The ground-state spin of Fe₇ as a sulfide-bridged trigonal prism with one end capped

Site 1 is Fe³⁺ (s = 5/2); sites 2…7 are Fe²⁺ (s = 2). H = Σ J Sᵢ·Sⱼ over 12 bonds (model values, cm⁻¹):
J = 250 on 1–2, 1–3, 1–4
J = 150 on 2–5, 3–6, 4–7
J = 100 on 2–3, 2–4, 3–4, 5–6, 5–7, 6–7
Without diagonalizing, which total spin from 1/2 to 29/2 has the least energy E(S)? M is the total Sᶻ.

Bounds are rounded outwards (lower ones down, upper ones up). Differences and the percentage come from the printed bounds.

Lieb–Mattis fails on the loop 1–2–3–1, with its 3 antiferromagnetic bonds. A best collinear state turns 3, 4, 5 down and frustrates 1–2, 3–4, 6–7, for an energy −7950 + 2×2050 = −3850 and |M| = 5/2.

S(A) sums the spins on the sites A, and a ⊗ b → c gives the sizes of two spins and of their sum. In a coupled state Sᵢ acts as gᵢS(A) (projection theorem), with g = 1 at first. Joining A to B adds the energy K times the product S(A)·S(B), where K = Σ J gᵢgⱼ over the bonds between them:
  Align S(2,6) to 4: g = 1/2.
  S(2,6) with S₅, 4 ⊗ 2 → 2: product (6 − 20 − 6)/2 = −10, K = 150×(1/2) + 100×(1/2) = 125, energy −1250; g scales by (20 − 10)/6 = 5/3 and −2/3.
  S(2,5,6) with S₃, 2 ⊗ 2 → 2: product (6 − 6 − 6)/2 = −3, K = 100×(5/6) + 150×(5/6) = 625/3, energy −625; g scales by 1/2 and 1/2.
  S(2,3,5,6) with S₄, 2 ⊗ 2 → 4: product (20 − 6 − 6)/2 = 4, K = 100×(5/12) + 100×(1/2) = 275/3, energy 1100/3; g scales by 1/2 and 1/2.
  S₁ with S(2…6), 5/2 ⊗ 4 → 3/2: product (3.75 − 8.75 − 20)/2 = −12.5, K = 250×(5/24) + 250×(1/4) + 250×(1/2) = 2875/12, energy −71875/24; g scales by (8.75 − 12.5)/3.75 = −1 and 2.
  S(1…6) with S₇, 3/2 ⊗ 2 → 1/2: product (0.75 − 3.75 − 6)/2 = −4.5, K = 150 + 100×(−1/3) + 100×(5/12) = 475/3, energy −712.5.
So min E ≤ −1250 − 625 + 1100/3 − 71875/24 − 712.5 = −5215.625, with S = 1/2. A matrix-product state certifies E(1/2) ≤ −5591.4. Any sector with a lower bound above that is out.

Split H − 705M into solvable pieces, whose minima add up to a lower bound. M′ is a piece's own M:
  40 S₁·S₂ − 65M′ is least at 5/2 ⊗ 2 → 3/2: 40×(−5.5) − 65×(3/2) = −317.5; likewise S₁·S₃ and S₁·S₄
  150 S₂·S₅ − 300M′ is least at 2 ⊗ 2 → 1: 150×(−5) − 300×1 = −1050; likewise S₃·S₆ and S₄·S₇
  10 S₁·S(2,3,4) is least at 5/2 ⊗ 6 → 7/2: 10×(−17.5) = −175
  50 S(1,2,3)² − 170M′ is least at spin 3/2: 50×3.75 − 170×(3/2) = −67.5; likewise S(1,2,4)² and S(1,3,4)²
  50 S(5,6,7)² − 405M′ is least at spin 4: 50×20 − 405×4 = −620
Bonds in several pieces get their full J: 2×100 + 40 + 10 = 250 on 1–2 (and bonds equivalent by symmetry). The pieces' fields total 3×170 + 3×65 = 705 on 1; 300 + 2×170 + 65 = 705 on 2, 3, 4; 405 + 300 = 705 on 5, 6, 7. Subtract the squares' s(s+1) terms, 4012.5. The sum is −3×317.5 − 3×1050 − 175 − 3×67.5 − 620 − 4012.5 = −9112.5, so at M = S, E(S) ≥ −9112.5 + 705S. That reaches −5591.4 at S ≈ 4.99, and excludes S ≥ 11/2.

A moment bound minimizes ⟨H⟩ requiring only ⟨O†O⟩ ≥ 0 for spin polynomials O of a given degree (at degree 3, scalars and vectors on connected sites), and that S² acts as S(S+1) in the moments used. Optimality adds two facts about a sector's lowest state: ⟨[H, Sᵢ·Sⱼ×Sₖ]⟩ = 0, and ⟨[O, [H, O]]⟩ ≥ 0 for O = Σ c Sᵢ·Sⱼ. Certified bounds on E(S) (costs are for S = 1/2), with a dash where one wasn't run:
S | multiplets | degree 1 (6 moments, <0.1 s) ≥ | degree 2 (56, <0.1 s) ≥ | + optimality (56, 0.1 s) ≥ | + degree 3 (286, 0.4 s) ≥ | trial ≤
1/2 | 555 | −6430.6 | −5707.1 | −5705.2 | −5638.1 | −5591.4
3/2 | 1020 | −6287.6 | −5568.8 | −5564.5 | −5500.1 | −5463.5
5/2 | 1325 | −6037.6 | −5325.8 | – | – | –
7/2 | 1440 | −5687.6 | −4980.6 | – | – | –
9/2 | 1380 | −5237.6 | – | – | – | –
The spins not listed are already excluded.

Degree 1 removes S = 9/2; degree 2 removes S = 3/2, 5/2 and 7/2. E(1/2) is enclosed to 46.7 cm⁻¹ (0.84% of 5591.4). So the ground state has S = 1/2, and not the collinear 5/2. The lowest level of another spin lies between −5500.1 + 5591.4 = 91.3 and −5463.5 + 5638.1 = 174.6 cm⁻¹ higher.

Uncertified, symmetrized ⟨Sᵢ·Sⱼ⟩ at S = 1/2 in the last relaxation (trial state in brackets), for one bond of each symmetry class: −4.32 (−4.43) on 1–2, 0.85 (1.05) on 2–3, −4.54 (−4.24) on 2–5, −2.03 (−2.24) on 5–6.